H₄³⁺ as a centred triangle: a lower bound from the local energy of a combination of Slater functions

An electron moves around these fixed nuclei, with positions (x, y, z) in bohr:
  1: charge 1 at (0, 0, 0)
  2: charge 1 at (2.8, 0, 0)
  3: charge 1 at (−1.4, 2.42, 0)
  4: charge 1 at (−1.4, −2.42, 0)
E is the ground-state energy. In atomic units, without the constant repulsion between the nuclei, H = −∇²/2 + V, where V is the sum over the nuclei of −(charge)/(distance from the nucleus). Write Δ for ∇².
A variational calculation with many Gaussians gives E ≈ −1.5921 (computed). The task is to prove a lower bound without a basis set.

Terms that are alike share a coefficient, and are written as sums:
  Σ is over all the nuclei
  Σ_A is over nucleus 1
  Σ_B is over nuclei 2, 3 and 4
  Σ_K is over the pairs (1, 2), (1, 3) and (1, 4), 2.8 apart
Inside a sum, a is the electron's distance from the first nucleus and b from the second. So |∇a| = 1 and Δa = 2/a, and c = ∇a·∇b is the cosine of the angle between the directions to the two nuclei. Also r² = x² + y² + z².

For a positive function P, which may have cusps but no kink across a surface, the local energy of φ = P is
  W = Hφ/φ = V − ΔP/(2P).
For any state ψ, integration by parts gives ⟨ψ|H − W|ψ⟩ = ∫|∇ψ − ψ∇φ/φ|²/2 ≥ 0, so E ≥ inf W (Barta's inequality). If P is a linear combination of fixed functions, W ≥ a given bound is one linear constraint on the coefficients for each point, so the best bound comes from linear programs, and needs no integrals. Only a few constraints are active. Adding a multiple of f to P changes W at the rate ((V − W)f − Δf/2)/P. The sum of these rates, weighted by the active constraints' Lagrange multipliers, is the rate at which the best bound starts to change, so it gives the coefficient's sign. The exception is an f that outgrows P far away, as a negative coefficient would then make P negative. Limits are for ε → 0⁺. Where W diverges, the constraint is that its leading coefficient is not negative, and the rates are those of that coefficient. The rates use the printed coefficients. Multipliers and optimized values are only computed. The multipliers add up to 1, apart from those where W diverges, and negligible ones are left out. “Proved” means that P > 0 and W ≥ the bound were verified for all configurations by interval arithmetic on boxes, with 1/r as a coordinate far away, and with each pole bounded through its coefficient. Proved bounds are rounded down, and the gaps and their percentages come from the bounds and E as printed.

Far away, W tends to −k²/2 if P falls off as exp(−kr), so the bound can only approach E if k ≤ √(−2E) ≈ 1.78. Start with equal orbitals on all the nuclei, P = Σ(exp(−1.6a)). At a nucleus, W has a pole with coefficient 1.6/P minus the charge. For one nucleus of each kind:
  nucleus 1: P ≈ 1.034, coefficient 0.547
  nucleus 2: P ≈ 1.012, coefficient 0.581
No pole is negative, and E ≥ −2.13 is proved, which leaves a gap of 0.54 to the computed E. W is lowest at (−0.7, 1.2, 0), 1.4 from nuclei 1 and 3, which is constraint (1).

Each new term comes from a scan of simple ones, with exponents and constants sized from the variational calculation. Every candidate in turn is added, with all the coefficients roughly optimized, and is set aside if that fails or makes them very large. One of the rest is picked by how close its bound comes to the computed E, with a penalty for a long formula. The other candidates shown are sampled afterwards, favouring those that gain, but leaving out any that beat it or nearly tie. Pairs of the candidates shown are tried too, though some may be skipped. A pair is kept only if it looks clearly better than those tried that include the term picked and have no tiny coefficient. The search also tries dropping a term that it added earlier. These tries are reported only when they are adopted.

Round 1. About 50 candidates are tried for a term βf, including these:
  f = Σ_K(exp(−1.6a − 0.8b)), Δf = Σ_K((−3.2/a − 1.6/b + 3.2 + 2.56c) exp(−1.6a − 0.8b)).
  f = Σ_A(a² exp(−1.6a)), Δf = Σ_A((6 − 9.6a + 2.56a²) exp(−1.6a)). It outgrows P far away, so β ≥ 0.
  f = Σ_B(a exp(−3a)), Δf = Σ_B((2/a − 12 + 9a) exp(−3a)).
  f = Σ_A(exp(−3a)), Δf = Σ_A((9 − 6/a) exp(−3a)).
  f = Σ_K((a + b) exp(−0.8a − 0.8b)), Δf = Σ_K((2/a − 1.6(a + b)/a + 2/b − 1.6(a + b)/b − 3.2(1 + c) + 1.28(1 + c)(a + b)) exp(−0.8a − 0.8b)). It outgrows P far away, so β ≥ 0.
  f = Σ_K((a − b) exp(−1.6a)), Δf = Σ_K((2/a − 2/b − 6.4 + 3.2b/a + 2.56a − 2.56b + 3.2c) exp(−1.6a)).
With all the coefficients optimized again:
  f | rate at (1) | best β | bound
  Σ_K(exp(−1.6a − 0.8b)) | 0.20 | 0.21 | −2.09
  Σ_A(a² exp(−1.6a)) | 0.74 | 0.37 | −1.92
  Σ_B(a exp(−3a)) | −0.057 | −1.3 | −2.04
  Σ_A(exp(−3a)) | −0.15 | −0.28 | −2.08
  Σ_K((a + b) exp(−0.8a − 0.8b)) | 1.2 | 0.81 | −1.79
  Σ_K((a − b) exp(−1.6a)) | 1.5 | 0.070 | −2.00
Keep Σ_K((a + b) exp(−0.8a − 0.8b)), so that P = Σ(exp(−1.6a)) + β Σ_K((a + b) exp(−0.8a − 0.8b)).
With β = 0.8, E ≥ −1.789 is proved, which leaves a gap of 0.20.
At the optimum, the active constraint is:
  (1) (−0.38, 0.65, 0), 0.75 from nucleus 1: multiplier 1

Round 2. About 50 candidates are tried for a term γf, including these:
  f = Σ_K(exp(−1.28a − 0.32b)), Δf = Σ_K((−2.56/a − 0.64/b + 0.1024(17 + 8c)) exp(−1.28a − 0.32b)).
  f = Σ_B(a² exp(−1.6a)), Δf = Σ_B((6 − 9.6a + 2.56a²) exp(−1.6a)). It outgrows P far away, so γ ≥ 0.
  f = Σ_B(a² exp(−3a)), Δf = Σ_B((6 − 18a + 9a²) exp(−3a)).
  f = Σ_K((a² − b²) exp(−3a)), Δf = Σ_K((−18a + 6b²/a + 9a² − 9b² + 12bc) exp(−3a)).
  f = Σ_K(exp(−1.6a)/(3 + b)), Δf = Σ_K((−3.2/(a(3 + b)) + 2.56/(3 + b) − 2/(b(3 + b)²) + 3.2c/(3 + b)² + 2/(3 + b)³) exp(−1.6a)).
  f = Σ_A(exp(−1.6a)), Δf = Σ_A((2.56 − 3.2/a) exp(−1.6a)).
  f = Σ_K(exp(−1.6a)/(1 + b)), Δf = Σ_K((−3.2/(a(1 + b)) + 2.56/(1 + b) − 2/(b(1 + b)²) + 3.2c/(1 + b)² + 2/(1 + b)³) exp(−1.6a)).
With all the coefficients optimized again:
  f | rate at (1) | best γ | bound
  Σ_K(exp(−1.28a − 0.32b)) | 0.18 | 0.82 | −1.716
  Σ_B(a² exp(−1.6a)) | −0.16 | no gain (meaning under about 1% of what is left to gain)
  Σ_B(a² exp(−3a)) | −0.020 | −0.50 | −1.780
  Σ_K((a² − b²) exp(−3a)) | 3.4 | 0.0038 | −1.776
  Σ_K(exp(−1.6a)/(3 + b)) | 0.046 | 3.1 | −1.731
  Σ_A(exp(−1.6a)) | 0.070 | 1.6 | −1.744
  Σ_K(exp(−1.6a)/(1 + b)) | 0.084 | 2.4 | −1.713
Keep Σ_K(exp(−1.6a)/(1 + b)), so that P = Σ(exp(−1.6a)) + β Σ_K((a + b) exp(−0.8a − 0.8b)) + γ Σ_K(exp(−1.6a)/(1 + b)).
With γ = 2.4 and β = 1.8, E ≥ −1.714 is proved, which leaves a gap of 0.12.
At the optimum, the active constraints are:
  (1) (−0.5, 0.8, 0), 0.94 from nucleus 1: multiplier 0.57
  (2) (−1, 1.8, 0), 0.74 from nucleus 3: multiplier 0.43

Round 3. So far k = 1.6. Try other values in P = Σ(exp(−ka)) + β Σ_K((a + b) exp(−0.5ka − 0.5kb)) + γ Σ_K(exp(−ka)/(1 + b)), optimizing the coefficients for each:
  k = 1.2: −1.738
  k = 1.4: −1.758
  k = 1.5: −1.738
  k = 1.6: −1.713
  k = 1.7: −1.697
Keep k = 1.7, so that P = Σ(exp(−1.7a)) + β Σ_K((a + b) exp(−0.85a − 0.85b)) + γ Σ_K(exp(−1.7a)/(1 + b)).
With γ = 3 and β = 3, E ≥ −1.699 is proved, which leaves a gap of 0.11.

Round 4. About 50 candidates are tried for a term δf, including these:
  f = Σ_K(b exp(−1.7a)), Δf = Σ_K((2/b − 3.4b/a + 2.89b − 3.4c) exp(−1.7a)).
  f = Σ_K(exp(−0.85a − 1.7b)), Δf = Σ_K((−1.7/a − 3.4/b + 0.7225(5 + 4c)) exp(−0.85a − 1.7b)).
  f = Σ_K(ab exp(−0.85a − 0.85b)), Δf = Σ_K((2a/b + 2b/a − 1.7a(2 + c) − 1.7b(2 + c) + 2c + 1.445ab(1 + c)) exp(−0.85a − 0.85b)). It outgrows P far away, so δ ≥ 0.
  f = Σ_K(exp(−0.85a − 0.85b)), Δf = Σ_K((−1.7/a − 1.7/b + 1.445(1 + c)) exp(−0.85a − 0.85b)).
  f = Σ_A(exp(−1.7a)/(1 + a)), Δf = Σ_A((−3.4/(a(1 + a)) + 2.89/(1 + a) − 2/(a(1 + a)²) + 3.4/(1 + a)² + 2/(1 + a)³) exp(−1.7a)).
  f = Σ_A(exp(−3a)).
  f = Σ_K(a exp(−1.7b)), Δf = Σ_K((2/a − 3.4a/b + 2.89a − 3.4c) exp(−1.7b)).
With all the coefficients optimized again:
  f | best δ | bound
  Σ_K(b exp(−1.7a)) | 0.018 | −1.696
  Σ_K(exp(−0.85a − 1.7b)) | no gain
  Σ_K(ab exp(−0.85a − 0.85b)) | no gain
  Σ_K(exp(−0.85a − 0.85b)) | no gain
  Σ_A(exp(−1.7a)/(1 + a)) | −0.90 | −1.675
  Σ_A(exp(−3a)) | −0.62 | −1.666
  Σ_K(a exp(−1.7b)) | −0.13 | −1.695
Keep Σ_A(exp(−3a)), so that P = Σ(exp(−1.7a)) + β Σ_K((a + b) exp(−0.85a − 0.85b)) + γ Σ_K(exp(−1.7a)/(1 + b)) + δ Σ_A(exp(−3a)).
With δ = −0.6, γ = 3 and β = 2.8, E ≥ −1.668 is proved, which leaves a gap of 0.076.
At the optimum, the active constraints are:
  (1) (0, 0, 1), 1.0 from nucleus 1: multiplier 0.97
  (2) (−1.1, 1.9, 0), 0.60 from nucleus 3: multiplier 0.03
  (3) (ε, 0, 0), on nucleus 1: the coefficient of 1/ε in W, multiplier 0.13

Round 5. About 45 candidates are tried for a term ηf, including these:
  f = z² exp(−3√(2 + r²)), Δf = (2 + 9r²z²/(2 + r²) + 3r²z²/((2 + r²)√(2 + r²)) − 21z²/√(2 + r²)) exp(−3√(2 + r²)).
  f = Σ_A(exp(−4a)), Δf = Σ_A((16 − 8/a) exp(−4a)).
  f = Σ_K(b² exp(−1.7a)), Δf = Σ_K((6 − 3.4b²/a + 2.89b² − 6.8bc) exp(−1.7a)). It outgrows P far away, so η ≥ 0.
  f = Σ_A(exp(−1.7a)/(1 + a)).
  f = Σ_K(ab exp(−0.85a − 0.85b)). It outgrows P far away, so η ≥ 0.
With all the coefficients optimized again:
  f | rates at (1), (2), (3) | weighted sum | best η | bound
  z² exp(−3√(2 + r²)) | 0.0094, −0.00030, 0 | 0.0091 | 0.11 | −1.666
  Σ_A(exp(−4a)) | −0.046, −0.00082, 0.60 | 0.033 | 0.40 | −1.658
  Σ_K(b² exp(−1.7a)) | −0.12, −0.84, 3.3 | 0.29 | no gain
  Σ_A(exp(−1.7a)/(1 + a)) | −0.036, −0.012, 0.34 | 0.0089 | 0.11 | −1.666
  Σ_K(ab exp(−0.85a − 0.85b)) | 0.0210, −0.176, −0.156 | −0.0052 | no gain
Keep Σ_A(exp(−4a)), so that P = Σ(exp(−1.7a)) + β Σ_K((a + b) exp(−0.85a − 0.85b)) + γ Σ_K(exp(−1.7a)/(1 + b)) + δ Σ_A(exp(−3a)) + η Σ_A(exp(−4a)).
With η = 0.4, δ = −1.1, γ = 2.5 and β = 2.4, E ≥ −1.66 is proved, which leaves a gap of 0.068.
At the optimum, the active constraints are:
  (1) (−1.01, 1.74, 0), 0.78 from nucleus 3: multiplier 0.79
  (2) (−0.4, 0.7, 0), 0.81 from nucleus 1: multiplier 0.17
  (3) (0, 0, 0.3), 0.30 from nucleus 1: multiplier 0.04

Round 6. About 45 candidates are tried for a term ζf, including these:
  f = exp(−3√(2 + r²)), Δf = (9r²/(2 + r²) + 3r²/((2 + r²)√(2 + r²)) − 9/√(2 + r²)) exp(−3√(2 + r²)).
  f = Σ_K(exp(−0.85a − 0.85b)/(a + b)), Δf = Σ_K((−1.7/(a(a + b)) − 1.7/(b(a + b)) + 1.445(1 + c)/(a + b) − 2/(a(a + b)²) − 2/(b(a + b)²) + 3.4(1 + c)/(a + b)² + 4(1 + c)/(a + b)³) exp(−0.85a − 0.85b)).
  f = Σ_K(exp(−1.7a − 0.85b)), Δf = Σ_K((−3.4/a − 1.7/b + 0.7225(5 + 4c)) exp(−1.7a − 0.85b)).
  f = Σ_K(a exp(−1.7b)).
  f = Σ_B(a exp(−3a)).
  f = Σ_B(a² exp(−1.7a)), Δf = Σ_B((6 − 10.2a + 2.89a²) exp(−1.7a)). It outgrows P far away, so ζ ≥ 0.
With all the coefficients optimized again:
  f | rates at (1), (2), (3) | weighted sum | best ζ | bound
  exp(−3√(2 + r²)) | −0.0012, 0.0029, 0.00052 | −0.00043 | −44 | −1.652
  Σ_K(exp(−0.85a − 0.85b)/(a + b)) | 0.042, 0.015, −0.0014 | 0.036 | 0.44 | −1.649
  Σ_K(exp(−1.7a − 0.85b)) | 0.010, 0.018, 0.068 | 0.014 | 0.70 | −1.654
  Σ_K(a exp(−1.7b)) | −0.45, −0.075, −0.035 | −0.37 | −0.11 | −1.643
  Σ_B(a exp(−3a)) | 0.061, −0.0069, −0.0031 | 0.047 | 0.25 | −1.650
  Σ_B(a² exp(−1.7a)) | −0.083, −0.059, −0.18 | −0.083 | no gain
Some of their pairs, including the one that looked best, as ζf + κg:
  f | g | best ζ, κ | bound
  Σ_K(exp(−1.7a − 0.85b)) | Σ_B(a exp(−3a)) | 0.32, 0.26 | −1.649
  Σ_K(exp(−1.7a − 0.85b)) | Σ_K(a exp(−1.7b)) | −0.92, −0.11 | −1.634
  exp(−3√(2 + r²)) | Σ_B(a exp(−3a)) | −44, 0.35 | −1.642
  Σ_K(exp(−0.85a − 0.85b)/(a + b)) | Σ_K(exp(−1.7a − 0.85b)) | 8.6, −12 | −1.626
Keep Σ_K(exp(−0.85a − 0.85b)/(a + b)) and Σ_K(exp(−1.7a − 0.85b)), so that P = Σ(exp(−1.7a)) + β Σ_K((a + b) exp(−0.85a − 0.85b)) + γ Σ_K(exp(−1.7a)/(1 + b)) + δ Σ_A(exp(−3a)) + η Σ_A(exp(−4a)) + ζ Σ_K(exp(−0.85a − 0.85b)/(a + b)) + κ Σ_K(exp(−1.7a − 0.85b)).
With κ = −12, ζ = 9, η = 1.8, δ = −4, γ = 11.2 and β = 3.97, E ≥ −1.627 is proved, which leaves a gap of 0.035.
At the optimum, the active constraints are:
  (1) (0, 0, 1.7), 1.7 from nucleus 1: multiplier 0.62
  (2) (−0.5, 0.8, 0), 0.94 from nucleus 1: multiplier 0.26
  (3) (−0.16, 0.27, 0), 0.31 from nucleus 1: multiplier 0.1
  (4) (−1.8, 2.3, 0), 0.42 from nucleus 3: multiplier 0.02

Round 7. About 35 candidates are tried for a term νf, including these:
  f = Σ_B(a² exp(−3a)).
  f = Σ_B(a² exp(−1.7a)). It outgrows P far away, so ν ≥ 0.
  f = Σ_A(a² exp(−3a)), Δf = Σ_A((6 − 18a + 9a²) exp(−3a)).
  f = Σ_B(a exp(−4a)), Δf = Σ_B((2/a − 16 + 16a) exp(−4a)).
  f = Σ_K(ab exp(−1.5a − 1.5b)), Δf = Σ_K((2a/b + 2b/a − 6a − 6b + 2c + 4.5ab − 3ac − 3bc + 4.5abc) exp(−1.5a − 1.5b)).
  f = z² exp(−3√(5 + r²)), Δf = (2 + 9r²z²/(5 + r²) + 3r²z²/((5 + r²)√(5 + r²)) − 21z²/√(5 + r²)) exp(−3√(5 + r²)).
With all the coefficients optimized again:
  f | rates at (1), (2), (3), (4) | weighted sum | best ν | bound
  Σ_B(a² exp(−3a)) | −0.0026, −0.0049, −0.0041, −0.054 | −0.0044 | −0.25 | −1.625
  Σ_B(a² exp(−1.7a)) | −0.0042, −0.022, −0.088, −0.46 | −0.026 | no gain
  Σ_A(a² exp(−3a)) | −0.0017, 0.017, −0.057, −0.0029 | −0.0024 | −6.8 | −1.608
  Σ_B(a exp(−4a)) | −0.000086, −0.0015, −0.00021, 0.20 | 0.0035 | 0.090 | −1.626
  Σ_K(ab exp(−1.5a − 1.5b)) | −0.0033, 0.0067, −0.020, −0.0060 | −0.0024 | −2.4 | −1.623
  z² exp(−3√(5 + r²)) | 0.00081, −0.00020, −0.00019, −0.000011 | 0.00043 | 16 | −1.620
Keep Σ_A(a² exp(−3a)), so that P = Σ(exp(−1.7a)) + β Σ_K((a + b) exp(−0.85a − 0.85b)) + γ Σ_K(exp(−1.7a)/(1 + b)) + δ Σ_A(exp(−3a)) + η Σ_A(exp(−4a)) + ζ Σ_K(exp(−0.85a − 0.85b)/(a + b)) + κ Σ_K(exp(−1.7a − 0.85b)) + ν Σ_A(a² exp(−3a)).
With ν = −7, κ = −12, ζ = 5.7, η = 7.6, δ = −14.7, γ = 16.83 and β = 2.7, E ≥ −1.609 is proved, which leaves a gap of 0.017.

In all, P = Σ(exp(−1.7a)) + 2.7 Σ_K((a + b) exp(−0.85a − 0.85b)) + 16.83 Σ_K(exp(−1.7a)/(1 + b)) − 14.7 Σ_A(exp(−3a)) + 7.6 Σ_A(exp(−4a)) + 5.7 Σ_K(exp(−0.85a − 0.85b)/(a + b)) − 12 Σ_K(exp(−1.7a − 0.85b)) − 7 Σ_A(a² exp(−3a))
gives E ≥ −1.609. The gap is 1.1% of the binding energy, −E.